Proving Temple's hypothesis for ¹Σg⁺, ³Σu⁺ and ¹Σu⁺ in C₂¹⁰⁺ at R = 1.5 bohr

Two electrons move in the continuum around fixed nuclei: C(1) and C(2) are a distance R apart, where R = 1.5. In atomic units Ĥ = h₁ + h₂ + 1/r₁₂, with h = −∇²/2 − 6/r_C(1) − 6/r_C(2). Energies omit the nuclear repulsion, 36/1.5 = 24. The point group is D∞h, of whose rotations about the z axis only multiples of 45° are used to sort the states. In each of the sectors ¹Σg⁺ (totally symmetric), ³Σu⁺ (transforming like z) and ¹Σu⁺, the levels are E₀ ≤ E₁ ≤ …, with each multiplet counted once. How much repulsion must a bound on E₁ keep for Temple's inequality to bound E₀?

Bounds are rounded outwards (lower ones and ρ down, upper ones up). Gaps and widths come from the printed numbers, and the gaps are rounded up.

For a normalized ψ of K symmetrized correlated Gaussians, λ = ⟨Ĥ⟩ is an upper bound and r = (Ĥ − λ)ψ is the residual. If λ < ρ ≤ E₁, then (Ĥ − E₀)(Ĥ − ρ) ≥ 0, which gives Temple's E₀ ≥ λ − ‖r‖²/(ρ − λ). Even with half its kinetic energy, h is certified to stay above −48. So with T the electrons' kinetic energy and any s > 0, Ĥ + c ≥ (T + s)/2 for c = 96 + s/2. Dividing the product by Ĥ + c discounts the residual's short wavelengths, and gives the weighted bound E₀ ≥ λ − μ(ρ + c)/(ρ − λ) for a certified μ ≥ 2⟨r|(T + s)⁻¹|r⟩. Both norms are rounded up far enough to cover the rounding of λ.

The states of h below −4.7 are counted by the eigenvalues above 1 of its Birman–Schwinger kernel. Expanding that in 1300 Sturmians, with a bound on the rest, shows that eigenvalue number 18 is at most 0.954, so there are only 17: 4×σg + 3×σu + 3×πu + πg + δg. Gaussian orbitals |i⟩ approximate those, and πg + 2×σg + 2×σu + πu more, marked °, allow for correlation. Bounds on their residuals prove h ≥ Σ eᵢ|i⟩⟨i| − 4.7(1 − P), where P projects on all 25. These are the main ones used below, with their radius about the centre of charge and their e:

orbital | √⟨r²⟩ | e
1σg | 0.793 | −22.044
1σu | 0.797 | −21.985
2σg | 0.697 | −10.301
3σg | 1.4 | −7.647
3σu | 1.0 | −6.393
4σg | 1.6 | −5.341
5σu° | 1.1 | −2.410
6σg° | 0.99 | −0.189

Without repulsion a configuration has its bare energy, the sum of its e. A state with an electron outside P is only known to lie above −22.044 − 4.7 = −26.744, a ceiling on every bound from these orbitals. Bazley's projection restores part of the repulsion: by Cauchy–Schwarz, 1/r₁₂ is at least the operator that is (Q r₁₂ Q)⁻¹ on a set Q of configurations and 0 elsewhere, so that replacement lowers every level. A bound is set either by an eigenvalue of the matrix inside Q or by something left outside. Q starts from the lowest two configurations. Each later step adds the lowest one outside if that holds the bound down, and otherwise the one that gains most at that step. The first few give a certificate: with their bare energies D on a diagonal and a rounded matrix M ≥ Q r₁₂ Q, completing squares in D + M⁻¹ − x leaves as many negative ones as there are eigenvalues below x. That is done with the exact M⁻¹ and shown rounded, without terms under 0.0005, and rounding M and x can leave it a little below the table's row for the same configurations. The conclusions use each table's last row, and not these short certificates. Each table also shows how far below λ the two bounds on E₀ fall with that ρ, rounded up.

¹Σg⁺ has 6·7/2 (σg⊗σg) + 5·6/2 (σu⊗σu) + 4·5/2 (πu⊗πu) + 2·3/2 (πg⊗πg) + 1·2/2 (δg⊗δg) = 50 configurations. With K = 128 (7.5 s), λ = −43.3530851, ‖r‖² = 6.44, s = 20, c = 106 and μ = 1.58×10⁻⁶.

added to Q | its bare energy | ρ set by | ρ | ρ − λ | Temple gap | weighted gap
nothing |  | (1σu)² | −43.97 | −0.6169149 | no bound | no bound
(1σg)² | −22.044 − 22.044 = −44.088 | Q's matrix | −43.03 | 0.3230851 | 20.0 | 0.0003080
(1σu)² | −21.985 − 21.985 = −43.970 | Q's matrix | −41.30 | 2.0530851 | 3.14 | 0.0000498
1σg 2σg | −22.044 − 10.301 = −32.345 | Q's matrix | −41.26 | 2.0930851 | 3.08 | 0.0000489
1σu 5σu° | −21.985 − 2.410 = −24.395 | Q's matrix | −41.23 | 2.1230851 | 3.04 | 0.0000483
1σg 6σg° | −22.044 − 0.189 = −22.233 | Q's matrix | −41.19 | 2.1630851 | 2.98 | 0.0000474
1σu 3σu | −21.985 − 6.393 = −28.378 | Q's matrix | −41.12 | 2.2330851 | 2.89 | 0.0000460
all 50 |  | Q's matrix | −40.83 | 2.5230851 | 2.56 | 0.0000409

In this order it takes one configuration to lift ρ above λ. For the first three, with x = −41.269:

rows of M | rows of M⁻¹, to four decimals | diagonal of D + M⁻¹ − x
0.942  −0.576  0.029 | 1.7005  1.0492  0.0864 | −1.1185
−0.576  0.944  −0.127 | 1.0492  1.7257  0.1944 | −0.9753
0.029  −0.127  0.971 | 0.0864  0.1944  1.0527 | 9.9767

The quadratic form is about 9.977(v₃ + 0.009v₁ + 0.019v₂)² − 1.119(v₁ − 0.936v₂)² + 0.0012v₂². Outside Q nothing is below 1σg 3σg at −29.691, so E₁ ≥ −41.269, against the table's −41.26.

³Σu⁺ has 6·5 (σg⊗σu) + 4·2 (πu⊗πg) = 38 configurations. With K = 64 (2.5 s), λ = −43.3515804, ‖r‖² = 8.80, s = 20, c = 106 and μ = 5.45×10⁻⁶.

added to Q | its bare energy | ρ set by | ρ | ρ − λ | Temple gap | weighted gap
nothing |  | 1σu 2σg | −32.29 | 11.0615804 | 0.796 | 0.0000364
1σg 1σu | −22.044 − 21.985 = −44.029 | 1σu 2σg | −32.29 | 11.0615804 | 0.796 | 0.0000364
1σu 2σg | −21.985 − 10.301 = −32.286 | Q's matrix | −31.28 | 12.0715804 | 0.729 | 0.0000338
1σg 3σu | −22.044 − 6.393 = −28.437 | Q's matrix | −31.24 | 12.1115804 | 0.727 | 0.0000337
1σu 4σg | −21.985 − 5.341 = −27.326 | Q's matrix | −31.23 | 12.1215804 | 0.726 | 0.0000337
1σg 5σu° | −22.044 − 2.410 = −24.454 | Q's matrix | −31.22 | 12.1315804 | 0.726 | 0.0000336
1σu 6σg° | −21.985 − 0.189 = −22.174 | Q's matrix | −31.21 | 12.1415804 | 0.725 | 0.0000336
all 38 |  | Q's matrix | −31.17 | 12.1815804 | 0.723 | 0.0000335

Dropping the repulsion already gives ρ > λ. For the first three, with x = −31.238:

rows of M | rows of M⁻¹, to four decimals | diagonal of D + M⁻¹ − x
1.519  −0.110  0.086 | 0.6649  0.0641  −0.0342 | −12.1261
−0.110  1.003  −0.259 | 0.0641  1.0628  0.2276 | 0.0148
0.086  −0.259  1.185 | −0.0342  0.2276  0.8961 | 3.6971

The quadratic form is about −12.126(v₁ − 0.005v₂ + 0.003v₃)² + 3.697(v₃ + 0.062v₂)² + 0.0012v₂². Outside Q nothing is below 1σu 3σg at −29.632, so E₁ ≥ −31.238.

¹Σu⁺ has 6·5 (σg⊗σu) + 4·2 (πu⊗πg) = 38 configurations. With K = 128 (6.6 s), λ = −40.4413271, ‖r‖² = 6.23, s = 20, c = 106 and μ = 2.50×10⁻⁶.

added to Q | its bare energy | ρ set by | ρ | ρ − λ | Temple gap | weighted gap
nothing |  | 1σu 2σg | −32.29 | 8.1513271 | 0.765 | 0.0000227
1σg 1σu | −22.044 − 21.985 = −44.029 | 1σu 2σg | −32.29 | 8.1513271 | 0.765 | 0.0000227
1σu 2σg | −21.985 − 10.301 = −32.286 | Q's matrix | −31.24 | 9.2013271 | 0.678 | 0.0000204
1σg 3σu | −22.044 − 6.393 = −28.437 | Q's matrix | −31.17 | 9.2713271 | 0.672 | 0.0000202
1σg 5σu° | −22.044 − 2.410 = −24.454 | Q's matrix | −31.16 | 9.2813271 | 0.672 | 0.0000202
1σu 6σg° | −21.985 − 0.189 = −22.174 | Q's matrix | −31.13 | 9.3113271 | 0.670 | 0.0000202
1σu 4σg | −21.985 − 5.341 = −27.326 | Q's matrix | −31.11 | 9.3313271 | 0.668 | 0.0000201
all 38 |  | Q's matrix | −31.07 | 9.3713271 | 0.665 | 0.0000200

Dropping the repulsion already gives ρ > λ. For the first three, with x = −31.171:

rows of M | rows of M⁻¹, to four decimals | diagonal of D + M⁻¹ − x
0.366  −0.070  −0.041 | 2.7975  0.2482  0.1590 | −10.0605
−0.070  0.969  −0.281 | 0.2482  1.1320  0.2830 | 0.0170
−0.041  −0.281  1.160 | 0.1590  0.2830  0.9362 | 3.6702

The quadratic form is about −10.060(v₁ − 0.025v₂ − 0.016v₃)² + 3.673(v₃ + 0.078v₂)² + 0.0007v₂². Outside Q nothing is below 1σu 3σg at −29.632, so E₁ ≥ −31.171, against the table's −31.17.

Below, E₀ is enclosed by λ and the smallest gap. Separate Ritz calculations bound E₁ from above. The width of E₀'s enclosure is given relative to the ionization energy (the ion's ground energy, from a separate trial function, less this level's upper bound: −22.043 + 43.353 = 21.310 for ¹Σg⁺, −22.043 + 43.351 = 21.308 for ³Σu⁺, −22.043 + 40.441 = 18.398 for ¹Σu⁺).

sector | leading configurations of E₀ → E₁ (uncertified) | E₀ | width | E₁ | E₁ − E₀
¹Σg⁺ | (1σg)² (52%) → (1σu)² (51%) | [−43.3531260, −43.3530851] | 0.00019% | [−40.83, −40.421] | [2.523, 2.933]
³Σu⁺ | 1σg 1σu (over 99%) → 1σu 2σg (99%) | [−43.3516139, −43.3515804] | 0.00016% | [−31.17, −31.141] | [12.181, 12.211]
¹Σu⁺ | 1σg 1σu (99%) → 1σu 2σg (97%) | [−40.4413471, −40.4413271] | 0.00011% | [−31.07, −31.002] | [9.371, 9.440]

The second Ritz value of ψ's Gaussians, −30.830 in ³Σu⁺ and −30.920 in ¹Σu⁺, is above E₁ and would be a false ρ. The lowest triplet is ³Σu⁺, as the same methods give ³Σg⁺ ≥ −31.230, ³Πu ≥ −29.960, ³Πg ≥ −29.902 and at least −26.925 in every other sector.